Searching for the best lower bound from a fixed number of operators: one C–C σ bond and one C–Cl σ bond of the singlet [C]=C1CC1Cl with its C4–Cl bond stretched to 2.80 Å

The singlet C₄H₃Cl (SMILES [C]=C1CC1Cl, with its heavy atoms numbered from the left), with its C4–Cl bond stretched from 1.75 to 2.80 Å. Bond lengths in Å: C2–C3 1.51. We keep 4 electrons in 4 localized RHF/6-31G* orbitals, and freeze the other 40. Filled in the mean field: 1 = σ(C2–C3), 2 = σ(C4–Cl). Empty: 3 = σ*(C4–Cl), 4 = σ*(C2–C3).

Let a_p and b_p remove an up and a down electron from orbital p, and E_pq = a_p†a_q + b_p†b_q. Then H = Σ h_pq E_pq + ½ Σ (pq|rs) (E_pq E_rs − δ_qr E_ps) is defined by these rounded integrals, with h_pq = h_qp and (pq|rs) = (qp|rs) = (rs|pq). Any others are set to zero. That can drop small repulsion integrals. With that and the rounding, this H is only a model of the active space. Energies are in millihartree.
h11 = −1764, h22 = −1192, h33 = −1067, h44 = −911, h12 = 28, h13 = −19, h14 = −22, h23 = −73, h24 = −6, h34 = −4
(11|11) = 624, (11|22) = 187, (11|33) = 289, (11|44) = 595, (22|22) = 411, (22|33) = 345, (22|44) = 188, (33|33) = 480, (33|44) = 288, (44|44) = 624
(12|12) = 3, (13|13) = 14, (14|14) = 142, (23|23) = 110, (34|34) = 5
(11|12) = 4, (11|13) = 44, (11|14) = 21, (11|23) = 63, (11|24) = 6, (11|34) = 7, (22|12) = −7, (22|13) = −17, (22|23) = −48, (22|24) = −2, (33|12) = −19, (33|13) = −28, (33|14) = 3, (33|23) = 87, (33|34) = −2, (44|12) = 3, (44|13) = 40, (44|14) = −11, (44|23) = 62, (44|24) = 4, (44|34) = 2
(12|13) = 4, (12|14) = 3, (12|23) = −10, (13|14) = 5, (13|23) = −9, (13|34) = 2, (14|24) = 5, (14|34) = 21

E₀ is the lowest energy of this finite-basis H for N↑ = 2 up and N↓ = 2 down electrons. Write u_p = a_p†a_p and d_p = b_p†b_p for the occupations. ⟨H⟩ is linear in the moments, the expectation values of normal-ordered products, which make up the reduced density matrices (RDMs). As H is real, we can take the state to be real, so that a product and its adjoint have the same moment. We also average every state over exchanging up and down, so that ⟨d1⟩ = ⟨u1⟩ and so on. Minimizing ⟨H⟩ over all values of the moments that meet a chosen set of necessary conditions is a semidefinite program, and gives a lower bound (the variational 2-RDM method, or bootstrap).

The N-representability conditions that we impose are:
- Sum rules: ⟨(N↑ − 2)X⟩ = ⟨(N↓ − 2)X⟩ = 0, where X is 1, a_p†a_q or b_p†b_q.
- Box bounds: a product of occupations has a moment between 0 and 1, and any other moment is within ±0.5.
- ⟨A†A⟩ ≥ 0 for each single operator A that is a product of one or two creators or annihilators.
- The square O†O has ⟨O†O⟩ ≥ 0 for every real combination O of the operators in a chosen basis, so that their moment matrix ⟨A†B⟩ is positive semidefinite. It has a block for each way of changing N↑ and N↓, up to exchanging them: a†a (with b†b and 1), a†b, aa, ba, a†a†, a†b†, a and a†. Complete blocks give the P (pair), Q (hole pair) and G (particle–hole) conditions.

This H is small enough to diagonalize, so we do that first. To make a trial state, we take the main kets of the exact lowest state, and optimize and round their amplitudes. This trial state, which we don't normalize, gives an upper bound. In its kets, pq creates the singlet pair a_p†b_q† + a_q†b_p†, and pp creates a_p†b_p†.
ψ = 500|11 22⟩ − 87|11 33⟩ − 41|22 44⟩ + 30|11 23⟩ + 7|33 44⟩ − 5|12 33⟩ − 4|22 33⟩ + 3|12 44⟩ + 3|13 22⟩ − 2|22 34⟩ − 2|23 44⟩
Its energy is U ≈ −4166.108, and its correlation energy, counted from its first ket, is 31. The orbitals hold 1.99, 1.93, 0.07 and 0.01 electrons. By the gap we mean U minus the lower bound, and by a gain or loss a rise or fall of the lower bound. We also solve with complete blocks beforehand, and use that bound and E₀ to judge our progress and decide when to stop.

We start with the operators that act only within orbitals {1, 4} or {2, 3}:
Complete blocks: a, a†
Block a†a: 1, u1, a1†a4, u2, a2†a3, a3†a2, u3, a4†a1, u4, d1, b1†b4, d2, b2†b3, b3†b2, d3, b4†b1, d4
Block a†b: a1†b1, a1†b4, a2†b2, a2†b3, a3†b2, a3†b3, a4†b1, a4†b4
Block aa: a4a1, a3a2
Block ba: b1a1, b4a1, b2a2, b3a2, b2a3, b3a3, b1a4, b4a4
Block a†a†: a1†a4†, a2†a3†
Block a†b†: a1†b1†, a1†b4†, a2†b2†, a2†b3†, a3†b2†, a3†b3†, a4†b1†, a4†b4†
The bound is then −4826.

We may add 11 operators, and want the smallest gap. We first choose them greedily. At each step we look for single operators or small groups that would rule out the current minimizer, and shortlist them, mainly by cheap estimates that use ψ. We try each candidate by solving again, and keep the one that raises the bound most per operator. Those that we show or work through are picked afterwards: the winner, and a sample that favours large gains and violations. Choices are made before rounding, and ties or very near ties are broken arbitrarily. Gains, losses and computed bounds follow from the rounded gaps, so a very small gain or loss shows as zero. Moments, matrix entries, weights and other diagnostics are each rounded from unrounded values, so they can disagree in the last digits, or show as zero when small. Numbers are computed in floating point unless they are called proved. Proved bounds are rounded outwards, and the windows between them come from the printed numbers, as do percentages. By the minimizer we mean the optimal moments, taken near their analytic centre if they aren't unique.

The dual solution is a certificate: it writes ⟨H⟩ as the bound plus nonnegative terms, such as weighted squares. A term's slack is its value in ψ, so the slacks add up to the gap and show where the bound, or ψ, falls short. In a tight certificate, an operator's square can therefore have a large weight only if the operator nearly annihilates ψ. A certificate's split into squares isn't unique, so squares that we quote in different places can come from different splits.

Step 1. The gap is 660. We try 51 candidates, and show 15.
Terms with most slack, taking at most one from each block: 148(0.5 + ⟨d1a1†a3⟩) has 75; 140(0.5 − ⟨d3a1†a3⟩) has 70.
(a) The minimizer has ⟨u1a3†a4⟩ = −0.5 (0.00 in ψ; coefficient 8 in ⟨H⟩, counting every term with this moment), ⟨d4a1†a3⟩ = −0.5 (0.00 in ψ; coefficient 160 in ⟨H⟩), ⟨u3⟩ = 0.03, ⟨u4⟩ = 0.01, ⟨u1u3⟩ = 0.03, ⟨u1u4⟩ = 0, ⟨a3†a4⟩ = 0 and ⟨d4a1†a4⟩ = 0.00. For O = a1†a3 − 0.7 a1†a4 + 0.7 d4,
⟨O†O⟩ = [⟨u3⟩ − ⟨u1u3⟩] + 0.49[⟨u4⟩ − ⟨u1u4⟩] + 0.49⟨u4⟩ − 1.4[⟨a3†a4⟩ − ⟨u1a3†a4⟩] + 1.4⟨d4a1†a3⟩ − 0.98⟨d4a1†a4⟩ = 0.00 + 0.00 + 0.00 − 0.70 − 0.70 + 0.00 = −1.40, against 0.01 in ψ.
Adding a1†a3 would constrain ⟨d1a1†a3⟩, ⟨d3a1†a3⟩, ⟨d4a1†a3⟩, ⟨d2a1†a3⟩ and 7 more, whose box-bound terms have slack 75 + 70 + 66 + 47 + 109 = 367. It gains 381.
(b) For O = b1†b3 + 0.7 u4 − 0.7 b1†b4,
⟨O†O⟩ = [⟨u3⟩ − ⟨u1u3⟩] + 0.49⟨u4⟩ + 0.49[⟨u4⟩ − ⟨u1u4⟩] + 1.4⟨d4a1†a3⟩ − 1.4[⟨a3†a4⟩ − ⟨u1a3†a4⟩] − 0.98⟨d4a1†a4⟩ = 0.00 + 0.00 + 0.00 − 0.70 − 0.70 + 0.00 = −1.40, against 0.01 in ψ.
Adding b1†b3 would constrain ⟨d1a1†a3⟩, ⟨d3a1†a3⟩, ⟨d4a1†a3⟩, ⟨d2a1†a3⟩ and 7 more, whose box-bound terms have slack 75 + 70 + 66 + 47 + 109 = 367. It gains 381.
(c) The minimizer has ⟨d3a1†a2⟩ = 0.5 (0.00 in ψ; coefficient −76 in ⟨H⟩), ⟨u1⟩ = 0.99, ⟨u2⟩ = 0.97, ⟨u1d3⟩ = 0.03, ⟨u2d3⟩ = 0.00 and ⟨a1†a2⟩ = −0.01. For O = a3†b1† − a3†b2†,
⟨O†O⟩ = [1 − ⟨u1⟩ − ⟨u3⟩ + ⟨u1d3⟩] + [1 − ⟨u2⟩ − ⟨u3⟩ + ⟨u2d3⟩] − 2[⟨d3a1†a2⟩ − ⟨a1†a2⟩] = 0.01 + 0.00 − 1.02 = −1.01, against 0.01 in ψ.
Adding a3†b1† would constrain ⟨d1a1†a3⟩, ⟨d3a1†a3⟩, ⟨a1†b3†b4a4⟩, ⟨d3a1†a2⟩ and 4 more, whose box-bound terms have slack 75 + 70 + 42 + 24 + 59 = 270. It gains 286.
Gains from other candidates: a3†a1 → 342; b3†b1 → 342; a1†b2 → 141; a1†b3 → 285; a2†b1 → 176; a2†b4 → 50; a3†b1 → 202; b2a1, b3a1 and b1a3 → 418; b3a1 → 269; b4a2 → 51; a1†b3† → 286; a4†b2† → 50.
We keep a1†a3, which moves an electron from σ*(C4–Cl) to σ(C2–C3). Since a1†a3 puts an electron into the nearly full σ(C2–C3), it nearly annihilates ψ, and its square averages to only 0.0004 there. The new certificate has a1†a3 in the square of a1†a3 − 0.55 d3 − 0.07 b2†b3 + 0.71 + …, with weight 246, and its cross terms with a1†a3 supply all of the coefficient −36 of ⟨a1†b3†b2a3⟩ in ⟨H⟩.

In tables, O combines the new operators, and perhaps some already in the basis, so that its square has a negative average at the minimizer.

Step 2. The gap is 278.8. We try 51 candidates, and show 7.
Terms with most slack: 84(0.5 + ⟨a1†b4†b3a4⟩) has 42; 84(0.5 + ⟨a1†b3†b4a4⟩) has 42; 48(0.5 − ⟨d3a1†a2⟩) has 24.
The off-diagonal moments that lower the minimizer's energy most, relative to ψ, are ⟨a1†b4†b3a4⟩ = −0.5 (0.00 in ψ; coefficient 84 in ⟨H⟩), ⟨a1†b3†b4a4⟩ = −0.5 (0.00 in ψ; coefficient 84 in ⟨H⟩) and ⟨d3a1†a2⟩ = 0.5 (0.00 in ψ; coefficient −76 in ⟨H⟩).
The minimizer has ⟨a1†b1†b4a2⟩ = −0.5 (0.00 in ψ; coefficient 12 in ⟨H⟩), ⟨d4a1†a2⟩ = −0.5 (0.00 in ψ; coefficient 12 in ⟨H⟩), ⟨u1⟩ = 0.99, ⟨u4⟩ = 0.01, ⟨u1u2⟩ = 0.96 and ⟨u1u4⟩ = 0. For O = a2†a1 + 0.7 b1†b4 + 0.7 d4,
⟨O†O⟩ = [⟨u1⟩ − ⟨u1u2⟩] + 0.49[⟨u4⟩ − ⟨u1u4⟩] + 0.49⟨u4⟩ + 1.4⟨a1†b1†b4a2⟩ + 1.4⟨d4a1†a2⟩ = 0.03 + 0.00 + 0.00 − 0.70 − 0.70 = −1.37, against 0.04 in ψ.
Adding a2†a1 would constrain ⟨d3a1†a2⟩, ⟨d1a1†a2⟩, ⟨a1†b2†b3a2⟩, ⟨d4a1†a2⟩ and 4 more, whose box-bound terms have slack 24 + 22 + 20 + 20 + 35 = 121. It gains 124.1.
Other candidates:
add | O | ⟨O†O⟩ | in ψ | gain
a1†a2 | a1†a2 − 0.7 a1†a4 + 0.7 d4 | −1.4 | 0.01 | 126.3
b1†b2 | b1†b2 + 0.7 u4 − 0.7 b1†b4 | −1.4 | 0.01 | 126.0
a1†b3 | a1†b3 − a4†b4 | −1.0 | <0.01 | 116.5
a4†b3 | a4†b3 − a4†b4 | −1.0 | 0.03 | 56.5
b4a2 | b4a1 + b4a2 | −1.0 | 0.01 | 51.5
a3†b1† | a3†b1† − a3†b2† | −1.0 | 0.01 | 119.4
We keep a1†a2, which moves an electron from σ(C4–Cl) to σ(C2–C3). Since a1†a2 puts an electron into the nearly full σ(C2–C3), it nearly annihilates ψ, and its square averages to only 0.0067 there. The new certificate has a1†a2 in the square of a1†a2 + 0.85 a1†a3 − 0.68 a2†a3 + 0.82 + …, with weight 129.

Step 3. The gap is 152.5. We try 51 candidates, and show 8.
Slack in each block or other part of the certificate, leaving out any that rounds to zero: box bounds 150, a†a 3.
Terms with most slack: 84(0.5 + ⟨a1†b4†b3a4⟩) has 42; 84(0.5 + ⟨a1†b3†b4a4⟩) has 42.
(a) The minimizer has ⟨d1a2†a4⟩ = −0.5 (0.00 in ψ; coefficient 24 in ⟨H⟩), ⟨u1⟩ = 0.99, ⟨u2⟩ = 0.97, ⟨u4⟩ = 0.01, ⟨u1d2⟩ = 0.96, ⟨u1d4⟩ = 0 and ⟨a2†a4⟩ = 0. For O = a2†b1† + a4†b1†,
⟨O†O⟩ = [1 − ⟨u1⟩ − ⟨u2⟩ + ⟨u1d2⟩] + [1 − ⟨u1⟩ − ⟨u4⟩ + ⟨u1d4⟩] + 2[⟨d1a2†a4⟩ − ⟨a2†a4⟩] = 0.00 + 0.00 − 1.00 = −1.00, against less than 0.01 in ψ.
Adding a2†b1† would constrain ⟨a1†b2†b4a4⟩ and ⟨d1a2†a4⟩, whose box-bound terms have slack 10 + 9 = 19. It gains 20.8.
(b) The minimizer has ⟨a1†b4†b3a4⟩ = −0.5 (0.00 in ψ; coefficient 84 in ⟨H⟩), ⟨u1u4⟩ = 0 and ⟨u3u4⟩ = 0.01. For O = a3†a4 + b1†b4,
⟨O†O⟩ = [⟨u4⟩ − ⟨u3u4⟩] + [⟨u4⟩ − ⟨u1u4⟩] + 2⟨a1†b4†b3a4⟩ = 0.00 + 0.01 − 1.00 = −0.99, against 0.01 in ψ.
Adding a3†a4 would constrain ⟨a1†b4†b3a4⟩, ⟨a1†b3†b4a4⟩, ⟨d1a3†a4⟩, ⟨d3a3†a4⟩ and 2 more, whose box-bound terms have slack 42 + 42 + 12 + 6 + 4 = 106. It gains 104.9.
Gains from other candidates: a4†a2 → 36.7; b3†b4 → 104.9; a1†b3 → 55.5; b3a1 → 56.2; b1a3 → 56.2; a1†b3† → 54.3.
We keep a3†a4, which moves an electron from σ*(C2–C3) to σ*(C4–Cl). The new certificate has a3†a4 in the square of a1†a4 + 0.33 a3†a4 + 0.1 b1†b4 + 0.24 + …, with weight 1262, and its cross terms with a3†a4 supply all of the coefficient 84 of ⟨a1†b4†b3a4⟩ in ⟨H⟩.

Step 4. The gap is 47.6. We try 44 candidates, and show 7.
Slack by part: box bounds 43.9, a†a 3.3, ba 0.3, a†b† 0.1.
Terms with most slack: 20(0.5 + ⟨a1†b4†b2a4⟩) has 10; 20(0.5 + ⟨a1†b2†b4a4⟩) has 10.
Off the diagonal, the energy is lowered most by ⟨d1a2†a4⟩ = −0.5 (0.00 in ψ; coefficient 24 in ⟨H⟩), ⟨a1†b4†b2a4⟩ = −0.5 (0.00 in ψ; coefficient 20 in ⟨H⟩) and ⟨a1†b2†b4a4⟩ = −0.5 (−0.01 in ψ; coefficient 20 in ⟨H⟩).
The minimizer has ⟨d1a2†a4⟩ = −0.5 (0.00 in ψ; coefficient 24 in ⟨H⟩), ⟨u1d2⟩ = 0.96 and ⟨u1d4⟩ = 0.00. For O = b4a1 + 0.4 b2a1,
⟨O†O⟩ = ⟨u1d4⟩ + 0.16⟨u1d2⟩ + 0.8⟨d1a2†a4⟩ = 0.00 + 0.15 − 0.40 = −0.25, against 0.15 in ψ.
Adding b2a1 would constrain ⟨a1†b2†b4a4⟩ and ⟨d1a2†a4⟩, whose box-bound terms have slack 9.9 + 9.0 = 18.9. It gains 21.1.
Other candidates:
add | O | ⟨O†O⟩ | in ψ | gain
a2†a4 | a2†a4 + b1†b4 | −1.0 | 0.01 | 44.2
a4†a2 | b1†b4 + d4 + 0.8 a4†a2 | −1.0 | 0.62 | 36.9
b2†b4 | a1†a4 + b2†b4 | −1.0 | 0.01 | 44.0
a2†b4 | a2†b4 − a4†b4 | −1.0 | <0.01 | 21.7
a3†b4† | a3†b2† − 0.4 a3†b4† | −0.24 | 0.16 | 7.7
a4†b2† | a1†b4† + a4†b2† | −1.0 | 0.03 | 22.4
We keep a2†a4, which moves an electron from σ*(C2–C3) to σ(C4–Cl). The new certificate has a2†a4 in the square of a1†a4 − 0.65 u3 + 0.12 a2†a4 + 0.83 + …, with weight 797.

Steps 5 to 8, showing only what we keep:
step | gap | add | O | ⟨O†O⟩ | in ψ | gain
5 | 3.35 | b3a1 | b4a4 + 0.7 b3a1 | −0.018 | 0.021 | 1.61
6 | 1.740 | b3†b1 | a2†a3 − 0.7 a1†a3 + 0.2 b3†b2 − 0.05 b3†b1 − 0.04 u2 | −0.0012 | 0.0019 | 0.579
7 | 1.161 | b2†b1 | d1 − 0.95 u1 − 0.9 a2†a3 + 0.3 b2†b1 − 0.15 b3†b2 + 0.05 b3†b1 | −0.0019 | 0.0029 | 0.283
8 | 0.878 | b1a2 | b1a4 + 0.04 b1a2 | −0.0016 | 0.0016 | 0.275

With 8 operators added, the bound is −4166.711 and the gap is 0.603. We stop here, because the gap is already small enough. From now on we allow only 8 operators, instead of 11.

Later choices can make earlier ones redundant, so we next try swaps. We take out each of the added operators in turn, try up to 20 likely others in its place, and list the best of them. For up to seven rounds we make the best swap, unless it gains very little. After the first round, a table may show only the best swap and a random sample of the others.

Swap 1. The gap is 0.603.
Slack by part: a†a 0.39, a†b 0.01, ba 0.14, a†b† 0.06.
Terms with most slack: the square of u2 + 0.89 u3 + 0.78 d3 − 1.64 + … with weight 230 has 0.21; the square of b4a4 + 0.31 b2a3 + 0.27 b1a4 − 0.26 b3a2 + … with weight 488 has 0.09; the square of a1†b1† − 0.21 a1†b4† − 0.21 a4†b1† + 0.08 a4†b4† + … with weight 492 has 0.05.
take out | gap without it | put in | gap then
a1†a2 | 1.687 | b1†b2 | 0.579
a1†a3 | 12.20 | b1†b3 | 0.807
a2†a4 | 23.48 | b2†b4 | 0.605
a3†a4 | 50.7 | b3†b4 | 0.555
b2†b1 | 0.894 | a2†a1 | 0.680
b3†b1 | 1.049 | a3†a1 | 0.830
b3a1 | 2.235 | b4†b3 | 0.609
b1a2 | 0.878 | b4†b2 | 0.629
Without a3†a4, the minimizer has ⟨a1†b4†b3a4⟩ = −0.5 (0.00 in ψ; coefficient 84 in ⟨H⟩), ⟨u4⟩ = 0.01, ⟨u1u4⟩ = 0.00 and ⟨u3u4⟩ = 0.00. For O = a1†a4 + b3†b4,
⟨O†O⟩ = [⟨u4⟩ − ⟨u1u4⟩] + [⟨u4⟩ − ⟨u3u4⟩] + 2⟨a1†b4†b3a4⟩ = 0.01 + 0.01 − 1.00 = −0.98, against 0.01 in ψ.
We swap a3†a4 for b3†b4.

Swap 2. The gap is 0.555.
Off the diagonal, the energy is lowered most by ⟨a1†b1†b4a4⟩ = −0.0831 (−0.0813 in ψ; coefficient 284 in ⟨H⟩), ⟨d1a1†a3⟩ = 0.0037 (0.0063 in ψ; coefficient 176 in ⟨H⟩), ⟨d1a2†a4⟩ = −0.010 (0.000 in ψ; coefficient 24 in ⟨H⟩) and ⟨a1†b1†b3a3⟩ = −0.015 (−0.008 in ψ; coefficient 28 in ⟨H⟩).
take out | gap without it | put in | gap then
a1†a2 | 1.645 | b1†b2 | 0.522
a2†a4 | 23.31 | b2†b4 | 0.563
b2†b1 | 0.878 | a2†a1 | 0.652
b3†b1 | 0.976 | a3†a1 | 0.811
b3†b4 | 50.7 | a3†a4 | 0.603
Without a1†a2, the minimizer has ⟨a1†b3†b2a2⟩ = 0.041 (0.00 in ψ; coefficient −40 in ⟨H⟩), ⟨u2⟩ = 0.964, ⟨u3⟩ = 0.04, ⟨u1u2⟩ = 0.964 and ⟨u2u3⟩ = 0.00. For O = b1†b2 − 0.7 a2†a3,
⟨O†O⟩ = [⟨u2⟩ − ⟨u1u2⟩] + 0.49[⟨u3⟩ − ⟨u2u3⟩] − 1.4⟨a1†b3†b2a2⟩ = 0.000 + 0.020 − 0.057 = −0.037, against 0.021 in ψ.
We swap a1†a2 for b1†b2.

Swap 3. The gap is 0.522.
take out | gap without it | put in | gap then
a2†a4 | 23.29 | b2†b4 | 0.542
b1†b2 | 1.645 | a1†a2 | 0.555
b2†b1 | 1.114 | a2†a1 | 0.732
b3†b4 | 50.7 | a3†a4 | 0.579
b3a1 | 2.594 | b4†b3 | 0.475
Without b3a1, the minimizer has ⟨a1†b3†b4a4⟩ = −0.037 (0.00 in ψ; coefficient 84 in ⟨H⟩), ⟨u3⟩ = 0.034, ⟨u4⟩ = 0.008, ⟨u1u4⟩ = 0.001 and ⟨u3u4⟩ = 0.006. For O = a1†a4 + 0.8 b4†b3,
⟨O†O⟩ = [⟨u4⟩ − ⟨u1u4⟩] + 0.64[⟨u3⟩ − ⟨u3u4⟩] + 1.6⟨a1†b3†b4a4⟩ = 0.007 + 0.018 − 0.059 = −0.034, against 0.026 in ψ.
We swap b3a1 for b4†b3.

Swap 4. The gap is 0.475.
take out | gap without it | put in | gap then
a2†a4 | 23.24 | b2†b4 | 0.538
b1†b2 | 2.358 | a1†a2 | 0.564
b2†b1 | 1.187 | a2†a1 | 0.748
b3†b1 | 1.184 | b3a1 | 0.885
b1a2 | 0.690 | b4†b2 | 0.466
Without b1a2, the minimizer has ⟨a2†a4⟩ = −0.049 (0.00 in ψ; coefficient −24 in ⟨H⟩), ⟨u2⟩ = 0.97, ⟨u4⟩ = 0.0071, ⟨u2u4⟩ = 0.00, ⟨u4d4⟩ = 0.0070 and ⟨d4a2†a4⟩ = 0.000. For O = d4 − 0.8 u4 + 0.05 b4†b2,
⟨O†O⟩ = 1.64⟨u4⟩ + 0.0025[⟨u2⟩ − ⟨u2u4⟩] − 1.6⟨u4d4⟩ + 0.1⟨a2†a4⟩ − 0.08⟨d4a2†a4⟩ = 0.0116 + 0.0024 − 0.0112 − 0.0049 + 0.0000 = −0.0021, against 0.0027 in ψ.
We swap b1a2 for b4†b2.

Swap 5. The gap is 0.466.
take out | gap without it | put in | gap then
a1†a3 | 30.0 | b1†b3 | 0.798
a2†a4 | 8.49 | b2†b4 | 0.504
b1†b2 | 2.314 | a1†a2 | 0.509
b2†b1 | 1.387 | a2†a1 | 0.751
b3†b1 | 1.747 | a3†b1 | 0.956
b3†b4 | 7.60 | a3†a4 | 0.515
b4†b2 | 0.690 | b2a1 | 0.475
b4†b3 | 2.447 | a4†a3 | 0.517
These swaps would gain very little, if anything, so we stop.

A greedy search favours the blocks that it has already opened. So for each block that lacks more than 4 operators at the start, we also try filling it first, and using the others only once it stops gaining. In both stages we undo any last steps that gain little per operator. These are the operators picked, with the gap after each:
Block a†a first: a1†a3 → 278.8; a1†a2 → 152.5; a3†a4 → 47.6; a2†a4 → 3.35; b4†b3 → 2.394; b3†b1 → 1.151; a2†a1 → 0.824; b4†b2 → 0.649.
Block a†b first: a1†b3 → 375; a2†b1 → 191.8; a3†b4 → 123.0; a4†b2 → 96.5; a4†b3 → 85.5; a2†b4 → 82.0; a1†b2 → 80.7; a3†b1 → 79.3.
Block ba first: b3a1 → 391; b1a2 → 245.7; b3a4 → 170.3; b2a4 → 133.3; b1a3 → 127.9; b2a1 → 123.6; a1†a3 → 29.93; a1†a2 → 2.715.
Block a†b† first: a1†b3† → 374; a2†b1† → 225.9; a3†b4† → 132.3; a2†b4† → 104.2; a4†b3† → 101.4; a3†b1† → 98.4; a1†a3 → 18.28; b3†b4 → 4.91.
We also try a beam search, with a tighter shortlist. It extends each basis by only its most promising candidates, and keeps the best four such bases of each size, counting those with equal gaps as one. It picks these, with the gap after each: a1†a3 → 278.8; a1†a2 → 152.5; b3†b4 → 47.6; a2†a4 → 3.62; b3a1 → 1.868; b3†b1 → 1.171; b2†b1 → 0.899; b1a2 → 0.555.

We can also work downwards, by completing blocks and then repeatedly dropping the new operators that the certificate needs least, until few enough are left:
blocks completed | new operators | gap with them all | left after pruning | gap
a†a | 16 | 0.369 | a1†a2, a2†a1, a3†a1, a3†a4, a4†a2, a4†a3, b1†b3, b2†b4 | 0.466
all | 48 | 0.171 | a1†a3, b2†b1, a2†b1, a3†b1, a4†b2, a4†b3, b1a2, a1†b3† | 6.30

The best choice that we kept is a1†a3, a2†a4, b1†b2, b2†b1, b3†b1, b3†b4, b4†b2 and b4†b3, with a gap of 0.466 against the greedy 0.603. It has 4 operators in common with the greedy choice.

Completing every block, which gives all of P, Q and G, would leave a gap of 0.171. Adding the T1 and T2 conditions as well, ⟨O†O + OO†⟩ ≥ 0 for every cubic O, would leave 0.050.

The sum-of-squares certificate for the conditions that we chose, rounded to rational numbers and verified in exact arithmetic, proves E₀ ≥ −4166.574. These are some of its main squares:
weight | operator | slack
969 | a1†a4 − 0.24 d2 − 0.24 d3 + 0.29 + … | 0.081
736 | d2 + 0.93 d3 + 0.18 u3 − 1.11 + … | 0.091
473 | a1†b1† − 0.1 a1†b4† − 0.1 a4†b1† + 0.08 a4†b4† + … | 0.064
362 | a2†b2† − 0.42 a2†b3† − 0.42 a3†b2† + 0.12 a3†b3† + … | 0.008
222 | a2†a3 + 0.48 u2 + 0.32 u3 − 0.53 + … | 0.049
95 | b3a3 − 0.4 b3a2 − 0.4 b2a3 + 0.22 b2a2 + … | 0.025
To see why d2 and the constant go together, note that d2|11 22⟩ = |11 22⟩. So this ket of ψ is annihilated by d2 − 1. Its square averages to 0.033 in ψ, against 1.0 for d2 alone.
Note that a1†b1†|22 44⟩ = a4†b4†|11 22⟩. These kets have amplitudes −41 and 500 in ψ, so they cancel in a1†b1† + 0.082 a4†b4†. Its square averages to 0.00010 in ψ, against 0.0067 for a1†b1† alone.
Note that a2†b2†|11 33⟩ = a3†b3†|11 22⟩. These kets have amplitudes −87 and 500 in ψ, so they cancel in a2†b2† + 0.17 a3†b3†. Its square averages to 0.00002 in ψ, against 0.029 for a2†b2† alone.

With the trial state, we have proved −4166.574 ≤ E₀ ≤ −4166.108, a window of 0.466, or 1.5% of ψ's correlation energy. Our earlier diagonalization gave E₀ ≈ −4166.159, so the lower bound is off by 0.415 and the upper by 0.051.